Young-diagram inequalities for an SU(3) strip with four sites, two squares, one octagon and one pendant site per cell

For each n ∈ ℤ, the sites aₙ, bₙ, cₙ and dₙ have three states (colours), P swaps two sites, and

H = Σₙ [P(aₙ, bₙ) + P(bₙ, cₙ) + P(aₙ, aₙ₊₁) + P(cₙ, cₙ₊₁) + P(bₙ, dₙ) + P(bₙ, bₙ₊₁)].

Bound the ground-state energy per cell, e, in exact rationals.

Bounds are rounded outwards (lower ones down, upper ones up), but values after ≈ are rounded to the nearest. The gap and percentages come from the printed bounds.

Averaged over n, let x = ⟨P(aₙ, bₙ) + P(bₙ, cₙ)⟩/2, y = ⟨P(aₙ, aₙ₊₁) + P(cₙ, cₙ₊₁)⟩/2, z = ⟨P(bₙ, dₙ)⟩ and u = ⟨P(bₙ, bₙ₊₁)⟩, so that e = 2x + 2y + z + u. A block here is two groups of sites, with one coupling inside each and one between them. The sum P(A) of all swaps in a group equals Σ(column − row) over the boxes of its Young diagram, which has at most three rows and is written by row lengths. The swaps across are P(A; B) = P(A ∪ B) − P(A) − P(B), and α⊗β → γ gives the diagrams of A, B and A ∪ B. A block's lowest level, averaged over its images under the lattice's symmetries, is a linear inequality on the means, and a linear program combines these.

Single bonds give x ≥ −1, y ≥ −1, z ≥ −1 and u ≥ −1, so e ≥ −2 − 2 − 1 − 1 = −6. Such blocks of three gain nothing in x, y, z and u alone.

Blocks of four sites:
- P(a₁, b₂, a₃; a₂) is least for [21]⊗[1] → [211], at −2 − 0 = −2, so x + 2y ≥ −2 (the last optimum had −3).
- P(a₁, b₂; b₁, a₂) is least for [11]⊗[2] → [211], at −2 + 1 − 1 = −2, tied with [2]⊗[11] → [211] and [2]⊗[2] → [22], so 2x + y + u ≥ −2 (was −4).
- P(b₁, d₂, b₃; b₂) is least for [21]⊗[1] → [211], at −2 − 0 = −2, so z + 2u ≥ −2 (was −3).
Then e = (2/3)(x + 2y) + (2/3)(2x + y + u) + (5/6)z + (1/6)(z + 2u) ≥ −4/3 − 4/3 − 5/6 − 1/3 = −23/6 ≈ −3.8333. An optimal point is x = −1/3, y = −5/6, z = −1, u = −1/2.

Blocks of five sites:
- P(a₁, c₁, d₁, b₂; b₁) is least for [22]⊗[1] → [221], at −2 − 0 = −2, tied with [31]⊗[1] → [311], so 2x + z + u ≥ −2 (was −13/6).
- P(b₁, a₂, d₂, b₃; b₂) is least for [22]⊗[1] → [221], at −2 − 0 = −2, tied with [31]⊗[1] → [311], so x + z + 2u ≥ −2 (was −7/3).
Then e = (x + 2y) + (1/3)(2x + z + u) + (1/3)(x + z + 2u) + (1/3)z ≥ −2 − 2/3 − 2/3 − 1/3 = −11/3 ≈ −3.6667. An optimal point is x = −1/3, y = −5/6, z = −1, u = −1/3.

Blocks of six sites:
- P(b₁, a₂, c₂, d₂, b₃; b₂) is least for [32]⊗[1] → [321], at 0 − 2 = −2, tied with [41]⊗[1] → [411], so 2x + z + 2u ≥ −2 (was −7/3).
Then e = (x + 2y) + (1/2)(2x + z + 2u) + (1/2)z ≥ −2 − 1 − 1/2 = −7/2 = −3.5. An optimal point is x = −1/2, y = −3/4, z = −1, u = 0.

All two-group blocks of up to six among nine consecutive sites (ordered a₁, b₁, c₁, d₁, a₂, …), with 18 unknowns, stay at −7/2.

From above, take products of antisymmetrized blocks. A swap is −1 inside one, and between blocks its mean is the chance of equal colours. Periods of 1, 2 and 3 cells were searched.
- Single sites, repeated every two cells: give colour 1 to a₁, c₁, d₁, b₂ and colour 2 to b₁, a₂, c₂, d₂. Then x = 0, y = 0, z = 0 and u = 0, so e ≤ 0.
- Pairs, repeated every three cells: antisymmetrize b₁d₁ in colours {1, 2}, a₂a₃ in colours {1, 2}, b₂d₂ in colours {1, 3}, c₂c₃ in colours {1, 2} and b₃d₃ in colours {2, 3}; give colour 3 to a₁, c₁. Then x = (2×0 + 4×1/4)/6 = 1/6, y = (4×0 − 2×1)/6 = −1/3, z = −1 and u = 1/4, so e ≤ −13/12 ≈ −1.0833.
- Up to three sites, repeated every three cells: antisymmetrize a₁a₂a₃ in a singlet, b₁c₁d₁ in a singlet, b₂c₂d₂ in a singlet and b₃c₃d₃ in a singlet. Then x = (3×1/3 − 3×1)/6 = −1/3, y = (−2×1 + 4×1/3)/6 = −1/9, z = −1 and u = 1/3, so e ≤ −14/9 ≈ −1.5556.

Numerically, weighted clusters of 9 sites certify e ≥ −3.257 (0.5 s for the best cluster tried), and a matrix-product state of bond dimension 32 certifies e ≤ −2.395 (5 s). The gap between the rational bounds −7/2 and −14/9 is 1.94, about 44% of the best upper bound's depth below the infinite-temperature energy of 2.

The matrix-product state has x = −0.298, y = −0.462, z = −0.910 and u = 0.034 (uncertified).

With coupling J on the u bonds, e = 2x + 2y + z + Ju. Other blocks then matter too:
- P(a₁, c₁, d₁; b₁) is least for [21]⊗[1] → [211], at −2 − 0 = −2, so 2x + z ≥ −2.

J | optimal x, y, z, u | e ≥
0 to 1 | −1/2, −3/4, −1, 0 | −7/2
1 to 2 | 0, −1, −1, −1/2 | −3 − (1/2)J
2 to 4 | 0, −1, 0, −1 | −2 − J